Stretching zero-point energy of 2,2,2-trifluoroethanol

Consider the 8 bonds of 2,2,2-trifluoroethanol (SMILES OCC(F)(F)F), with the dihedral C–C–O–H near 60°, leaving out all other motion: 1 is C–F (1.342 Å, a = 2.11 Å⁻¹); 2 is C–C (1.521 Å, a = 1.86 Å⁻¹); 3 is C–O (1.397 Å, a = 1.98 Å⁻¹); 4 is C–F (1.337 Å, a = 2.11 Å⁻¹); 5 is C–F (1.352 Å, a = 2.1 Å⁻¹); 6 is C–H (1.108 Å, a = 1.96 Å⁻¹); 7 is C–H (1.100 Å, a = 1.92 Å⁻¹); 8 is O–H (0.967 Å, a = 2.34 Å⁻¹). With Δrᵢ a bond's extension and aᵢ its Morse parameter, let xᵢ = aᵢΔrᵢ ∈ ℝ, pᵢ = −i∂/∂xᵢ and yᵢ = 1 − exp(−xᵢ). Wilson's kinetic matrix and B3LYP/def2-SVP force constants, rounded and without couplings under 0.4%, give symmetric matrices g and f. In cm⁻¹, H = p·gp + y·fy, with

p·gp = 10.2(p₁² + p₄²) + 9.72p₂² + 9.64p₃² + 10.1p₅² + 69.7p₆² + 66.8p₇² + 97.4p₈² − 3.9(p₁p₂ + p₁p₄ + p₂p₃) − 3.8(p₁p₅ + p₂p₅) − 4.2p₂p₄ − 3p₂p₆ − 3.1(p₂p₇ + p₃p₈) − 4.4p₃p₆ − 3.3p₃p₇ − 3.7p₄p₅ − 3.2p₆p₇,
y·fy = 35800y₁² + 32600y₂² + 39400y₃² + 36700y₄² + 34400y₅² + 33000y₆² + 36500y₇² + 37500y₈² + 3600(y₁y₂ + y₃y₆) + 630y₁y₃ + 9500y₁y₄ + 9400y₁y₅ + 360y₁y₆ + 4500(y₂y₃ + y₂y₅) + 3700y₂y₄ + 570y₂y₆ + 500y₂y₇ + 720y₃y₄ + 1100y₃y₅ + 2400y₃y₇ + 9700y₄y₅ + 460y₆y₇.

Bound its lowest eigenvalue E. All claims are about this model, not about experiment.

Bounds, including any figure marked "at least", are rounded outwards (lower ones down, upper ones up); within lower bounds, ε and d·η/2 are rounded up, and the bonds' energies down. The percentages below come from the printed numbers.

Uncoupled, each bond would be a Morse oscillator with energy √(gᵢᵢfᵢᵢ) − gᵢᵢ/4, in all 601.735 + 560.484 + 613.882 + 609.283 + 586.915 + 1499.183 + 1544.774 + 1886.801 = 7903.057. Since |2gᵢⱼpᵢpⱼ| ≤ ε(gᵢᵢpᵢ² + gⱼⱼpⱼ²) for ε = |gᵢⱼ|/√(gᵢᵢgⱼⱼ), and likewise for f, paying for the cross terms leaves the shares (0.424, 0.08, 0.596, 0.414, 0.437, 0.833, 0.849, 0.949) of the gᵢᵢ and (0.666, 0.745, 0.821, 0.667, 0.646, 0.928, 0.953, 1) of the fᵢᵢ. So E ≥ 320.03 + 137.23 + 429.66 + 320.45 + 312.07 + 1318.91 + 1390.36 + 1838.67 = 6067.38, and with one quantum in bond 2 the next level is at least 6340.67.

Completing a square with any vector field F(x) gives p·gp ≥ div F − F·g⁻¹F. Take F = N(y − η) for a matrix N with diagonal d, so that div F = Σdᵢ(1 − yᵢ), and put η = f⁻¹d/2. What remains is a quadratic form, and

E ≥ tr N − d·η/2 whenever f − Nᵀg⁻¹N ⪰ 0.

For N = diag(437.6, 286.4, 476.5, 438.4, 432.5, 1431.2, 1475.3, 1876.5) that matrix has the pivots 12700, 20500, 13700, 11500, 9160, 2350, 1100, 3.30, and E ≥ 6854.4 − 57.84. The choice N = √(gf) makes the matrix vanish. Its trace is half the sum of the harmonic frequencies 833.7, 1170.7, 1208.4, 1237.1, 1303.2, 3022.2, 3129.3, 3822.9, which before their rounding is at least 7863.72. It has d = (581.23, 535.46, 606.04, 588.41, 566.22, 1514.97, 1560.39, 1911.00) and η = (0.00604, 0.00638, 0.00547, 0.00606, 0.00605, 0.0224, 0.0210, 0.0255), whose unrounded values give d·η/2 ≤ 66.34.

From above, take the product of exp(−bᵢ(1 − mᵢ)xᵢ + bᵢyᵢ), with b = (59.24, 57.91, 63.93, 59.98, 58.36, 21.76, 23.38, 19.62) and means ⟨y⟩ = m = (0.00628, 0.00675, 0.00557, 0.0063, 0.00629, 0.0224, 0.021, 0.0255). Its energy is 3920.00 (kinetic) + 3919.91 (variances) + 67.02 (m·fm). Ritz's method multiplies it by polynomials in y. Each distance below is to the best opposite bound, 7797.38 or 7797.93, relative to the anharmonic correction 66.34.

method | bound | distance | time
N diagonal | ≥ 6796.56 | 1510% | 30 ms
N on bonds that meet (34 entries) | ≥ 7787.5 | 16% | 60 ms
N full (64 entries) | ≥ 7797.38 | 0.83% | 40 ms
degree 0 (1 function) | ≤ 7907.0 | 165% | 50 ms
degree 2 (45 functions) | ≤ 7808.9 | 17% | 60 ms
degree 4 (495 functions) | ≤ 7799.1 | 2.6% | 100 ms
degree 6 (3003 functions) | ≤ 7797.93 | 0.83% | 300 ms

Temple's inequality cannot start, since 6340.67 is 1460 below the trial energy. So 7797.38 ≤ E ≤ 7797.93 for 2,2,2-trifluoroethanol, and the uncoupled value is too high by at least 100.

Forcing some entries of N to zero, and maximizing its trace again, shows what the 5 kinds of pair with the largest |NᵢⱼNⱼᵢ| are worth; the loss is the fall in the lower bound. Couplings are relative to the geometric mean of the diagonal, and the correlation of the y's is the Ritz state's.

pairs | bonds | in g | in f | correlation | loss
(2,4) | C–C, C–F | −0.211 | 0.053 | −0.133 | 110
(1,2) | C–F, C–C | −0.196 | 0.053 | −0.125 | 100
(2,5) | C–C, C–F | −0.192 | 0.067 | −0.131 | 91
(2,3) | C–C, C–O | −0.201 | 0.063 | −0.136 | 77
(1,4) | C–F, C–F | −0.191 | 0.131 | −0.157 | 56

For other masses, recalculate the full N, and the Ritz value at degree 6 with b and m adapted to the new g. A deuteron on bond 6 makes g₆₆ = 37.6 and 7399.85 ≤ E ≤ 7400.41. A deuteron on bond 7 makes g₇₇ = 35.99 and 7387.58 ≤ E ≤ 7388.15. A deuteron on bond 8 makes g₈₈ = 51.64 and 7288.80 ≤ E ≤ 7289.36. In this model deuterium therefore prefers bond 8 (O–H), by at least 98 cm⁻¹.

Gaps and ratios use the printed bounds unless stated. Intermediate decimals and uncertified values are each rounded from full precision. The final lower bound is that of the full N, kept to eight decimals.